Heat-bath dynamics of a lattice gas with excluded distances

Each site of an infinite chain is empty (0) or holds a particle (1). There may be no pair of particles at distance 2. A configuration's weight has a factor 6 for each particle and 2 for each pair of particles at distance 1. At rate 1 each site is redrawn given all the others. Bound the generator's gap Δ in equilibrium.

All bounds are rounded outwards (lower ones down, upper ones up). The percentage width comes from the printed bounds, as does the factor after “at least”, which is rounded down.

Minus the generator is H = Σhᵢ, with projectors hᵢ = 1 − (conditional average over site i). In each context, with a dot for that site, the odds of 0:1 are
1:6 in 00·00
1:12 in 00·10 01·00
Elsewhere its value is forced.
The moves connect all fillings of 3 or more sites, so only constants are invariant.

Path coupling gives Δ ≥ κ if a one-site difference between two copies always heals faster, by κ, than it spreads. It spreads to a neighbour at the difference of that neighbour's two flip rates. The worst contexts, one for each net rate:
context | healing rate | spreading rates at offsets −2,−1,1,2 | net
1000·0001 | 1 | 0, 6/91, 6/91, 0 | 79/91
0000·0011 | 1 | 6/7, 6/91, 0, 0 | 1/13
0000·0001 | 1 | 6/7, 6/91, 6/91, 0 | 1/91
0000·0000 | 1 | 6/7, 6/91, 6/91, 6/7 | −11/13
0001·0010 | 1 | 12/13, 6/91, 0, 12/13 | −83/91
So it fails.

H² is H plus anticommutators, and only nearby ones can be negative. They obey {hᵢ,hⱼ} ≥ −c(hᵢ + hⱼ), with c the largest canonical correlation below 1 between the two sites, given the rest. The leading cases at each distance, one for each nonzero value:
context | joint weights | c²
00··00 | [[1,6], [6,72]] | 36²/(7·78·7·78) = 36/8281
00·0·00 | [[1,6], [6,0]] | 36²/(7·6·7·6) = 36/49
00·0·10 | [[1,12], [6,0]] | 72²/(13·6·7·12) = 72/91
00·1·00 | [[1,12], [12,0]] | 144²/(13·12·13·12) = 144/169
So c ≤ 6/91 and 12/13 at distances 1 and 2: H² ≥ (1 − 2Σc)H has coefficient −89/91 and fails.

The transfer matrix on 00, 01, 10, 11 is [[1,6,0,0], [0,0,1,12], [1,0,0,0], [0,0,1,0]]. From x⁴ − x³ − 6x − 72 = 0 its top eigenvalue is 3.383, with left vector (1, 1.773, 2.383, 6.290) and right (1, 0.3972, 0.2956, 0.08736). Unrounded, these give P(000) = 0.100, P(001) = 0.238, P(010) = 0.052, P(011) = 0.186, P(100) = 0.238, P(110) = 0.186.

Upper bounds. A test function Σₓe^(ikx)uₓ gives Δ ≤ f/S, its Dirichlet form over its variance, per site. Below, [w] is 1 where the string w occurs and 0 elsewhere. For u = [0] at k = π/2, f sums probability × rate × |change|² over one direction of each move that contributes: (1→0)1 0.18575 × 1/13 × 1; 0(1→0)0 0.052369 × 1/7 × 1; 1(1→0) 0.18575 × 1/13 × 1. S is the Fourier sum of the covariances at all distances, and both come from unrounded values. The best few distinct bounds from each length of string, with k the best multiple of π/2 or π/3 for each u:
u | mean | covariance at distance 0, 1, … | k | S | f | Δ ≤
[0] | 0.576 | 0.244, 0.00609, −0.180 | π/2 | 1.565 | 0.03606 | 0.0231
[00] | 0.338 | 0.224, −0.0144, −0.0847 | π/2 | 1.03 | 0.0435 | 0.0423
[01] | 0.238 | 0.181, −0.0567, −0.0567 | π/2 | 0.8140 | 0.03606 | 0.0443
[001] | 0.238 | 0.181, −0.0567, −0.0567 | π/2 | 0.8140 | 0.03606 | 0.0443
[011] | 0.186 | 0.151, −0.0345, −0.0345 | π/2 | 0.599 | 0.0286 | 0.0478
[0011] | 0.186 | 0.151, −0.0345, −0.0345, −0.0345 | π/2 | 0.599 | 0.0286 | 0.0478
Optimizing u on 3, 4, 5, 7, 9 sites (2, 3, 6, 15, 40 parameters, 0.08 s) gives Δ ≤ 0.0230, 0.0229, 0.0130, 0.0129, 0.0129 at k = π/2.

Lower bounds. Let εₘ be the least nonzero level of m consecutive terms with the worst fixed boundary. Terms more than 2 apart commute, so their products are ≥ 0, and ‖h‖ ≤ 1. Squaring the block and adding its translates, as Knabe did, then gives Δ ≥ (mεₘ − 2²)/(m − 2), which no length below makes positive. A semidefinite program also finds a γ for which H² − γH splits into positive m-term pieces and positive distant products, so Δ ≥ γ.
m | largest matrix | εₘ ≥ | that boundary | unknowns in the program | γ | seconds
3 | 6 | 1/13 | 01…10 | 12 | fails (≈ −0.84) | 0.03
4 | 9 | 0.0781 | 00…00 | 43 | fails (≈ −0.83) | 0.04
5 | 15 | 0.0567 | 00…10 | 130 | fails (≈ −0.11) | 0.07
6 | 25 | 0.0539 | 00…00 | 371 | fails (≈ −0.11) | 0.1
7 | 40 | 0.0447 | 01…10 | 1020 | 0.00925 | 0.7
8 | 64 | 0.0437 | 00…00 | 2754 | 0.0113 | 5
9 | 104 | 0.0360 | 00…00 | 7344 | 0.0116 | 58

So 0.0116 ≤ Δ ≤ 0.0129, a width of 10% of the upper bound. The level ε₉ exceeds Δ by a factor of at least 2.7.